The spatial extent of 3-borylaniline from density matrices under an energy cap

3-Borylaniline, C₆H₈BN, is the planar ring C(NH₂)–CH–C(BH₂)–CH–CH–CH, numbered 1 to 6 in that order, with N7 on C1 and B8 on C3. The ring atoms lie on a circle in the yz plane, with z pointing from its centre to C1 and numbers increasing from +z towards +y, and outside bonds are radial (120° angles within substituents). It has C1–C2 = 1.41, C2–C3 = 1.41, C3–C4 = 1.41, C4–C5 = 1.40, C5–C6 = 1.40, C6–C1 = 1.41, C1–N7 = 1.38, C3–B8 = 1.54, N–H = 1.01, C–H = 1.09 and B–H = 1.19 Å. Ĥ is the Coulomb Hamiltonian of 8 π electrons (48 more are frozen) in 8 orbitals: π₁² π₂² π₃² π₄² of Hartree–Fock (RHF) in cc-pVDZ, and the 4 virtual π combinations closest to the STO-3G space. Its rounded integrals define a finite-basis problem, not the continuum one. Energies are in mEh, with totals counted from E(RHF) = −311.010 Eh. The Fock levels are π₁ −531 (31% on N7), π₂ −442 (39% on N7), π₃ −339 (26% on C6), π₄ −283 (26% on C4), π₅ 158 (50% on B8), π₆ 256 (29% on C5), π₇ 322 (37% on B8) and π₈ 486 (23% on C3). Percentages are uncertified weights of orbitals on atoms and, below, of vectors in excitations i → a of the RHF determinant (only the largest are listed).

ψ is the lowest of 1764 ¹A′ states (in Cs), and A is the spatial extent, Σr² over the 8 active electrons, about the centre of nuclear charge (in a₀²). Operators are projected on these states. Enclose ⟨A⟩ in ψ by semidefinite programs over the 1108 elements of the one- and two-electron density matrices, given the electron number N, the spin S and an upper bound U on the energy. Bounds are rounded outwards. Widths are taken from the printed bounds; other table entries, intermediate steps and diagnostics use unrounded values.

The one-electron matrix of A has the rounded eigenvalues 7, 7.9, 9.3, 12.2, 13.5, 14.7, 26.3, 32.4. Filling the unrounded ones from either end with 4 pairs gives A₋ = 72 ≤ A ≤ A₊ = 174. Shell by shell, RHF gives 2×14.874 (π₁) + 2×17.953 (π₂) + 2×12.440 (π₃) + 2×15.012 (π₄) ≈ 120.56. Every state has ⟨O†O⟩ ≥ 0 for O ~ aa (D), a†a† (Q) and a†a (G), and ⟨O†O + OO†⟩ ≥ 0 for aaa (T1). For O ~ a†a that keep its spin and spatial symmetry, the eigenstate ψ also obeys 28 Brillouin equations ⟨[Ĥ, O]⟩ = 0 (B) and, being the lowest, stability, ⟨[O†, [Ĥ, O]]⟩ ≥ 0 (St). So ⟨A⟩ lies between the extremes of A over all density matrices that pass these tests and have ⟨Ĥ⟩ ≤ U; no gap is needed. With U = −64.54, from full CI, verified dual solutions give these intervals, whose widths are in units of 0.195, the distance from RHF's 120.559 to the uncertified true 120.364:
conditions | largest block | seconds | energy ≥ | ⟨A⟩ | width
D and occupations ≤ 2 | 36 | 3.6 | −2043 | [72, 174] | 520
DQ | 36 | 4.0 | −489 | [102, 140] | 190
DQG | 64 | 9.1 | −77 | [117.2, 124.0] | 35
DQG + B | 64 | 8.6 | −77 | [119.2, 121.9] | 14
DQG + T1 | 168 | 34 | −67.5 | [118.8, 122.1] | 17
DQG + T1 + B | 168 | 32 | −67.5 | [119.8, 121.0] | 6.2

B removes 60% of the DQG width. It cannot raise the energy bound, since the relaxed set is closed under orbital rotations. T1 takes the distance from that bound to U from 12.46 to 2.96, for which a square-root law predicts a width of 6.8×√(2.96/12.46) ≈ 3.3; it is 3.3. Keeping occupations between 0 and 2, DQG + B gives [118.9, 124.6] without D, [117.8, 122.2] without Q and [106, 138] without G.

On states of this N and S, with the squares O†O sorted by O's spin, the DQG certificates read, with rounded multipliers, A − 117.2 ⪰ 0.132(U − Ĥ) + squares, whose mean in ψ includes 38% from singlet G, 26% from triplet G and 14% from singlet Q; and 124.0 − A ⪰ 0.166(U − Ĥ) + squares, whose mean in ψ includes 35% from singlet G, 27% from triplet G and 15% from singlet D. DQG's extreme one-electron density matrices (uncertified) differ most in:
element | of A | at the minimum | in ψ | at the maximum
π₃–π₅ | 3.2 | −0.095 | 0.003 | 0.150
π₂–π₇ | 3.5 | −0.093 | −0.002 | 0.078
π₃–π₇ | 2.5 | −0.062 | −0.003 | 0.090
π₄–π₆ | 1.4 | −0.066 | 0.012 | 0.047
The minimum has |⟨[Ĥ, O]⟩| = 100 for the rotation of π₂ into π₇, and a violated doublet T1 condition, led by a(π₃) a(π₃) a(π₈). The maximum has |⟨[Ĥ, O]⟩| = 98 for the rotation of π₃ into π₅, and a violated doublet T1 condition, led by a(π₃) a(π₃) a(π₆).

Looser caps give these intervals, beside the extremes over genuine states under the same cap:
cap U | all ¹A′ states (uncertified) | DQG | DQG + B | DQG + B + St
none | – | [72, 174] | [82, 163] | [99, 147]
0 (RHF) | [113, 130] | [112, 131] | [116.4, 126.0] | [116.4, 126.0]
−60.8 (CISD) | [118.6, 122.3] | [116.8, 124.6] | [119.0, 122.2] | [119.0, 122.2]
−64.54 (full CI) | [120.30, 120.42] | [117.2, 124.0] | [119.2, 121.9] | [119.2, 121.9]

Under the RHF cap, DQG + B gives a narrower interval than perfect knowledge of which density matrices belong to states would. With no cap, B and St leave 47% of DQG's interval, and B alone 79%. Every interval contains the RHF value, 120.56, so the direction of the correlation shift is not decided.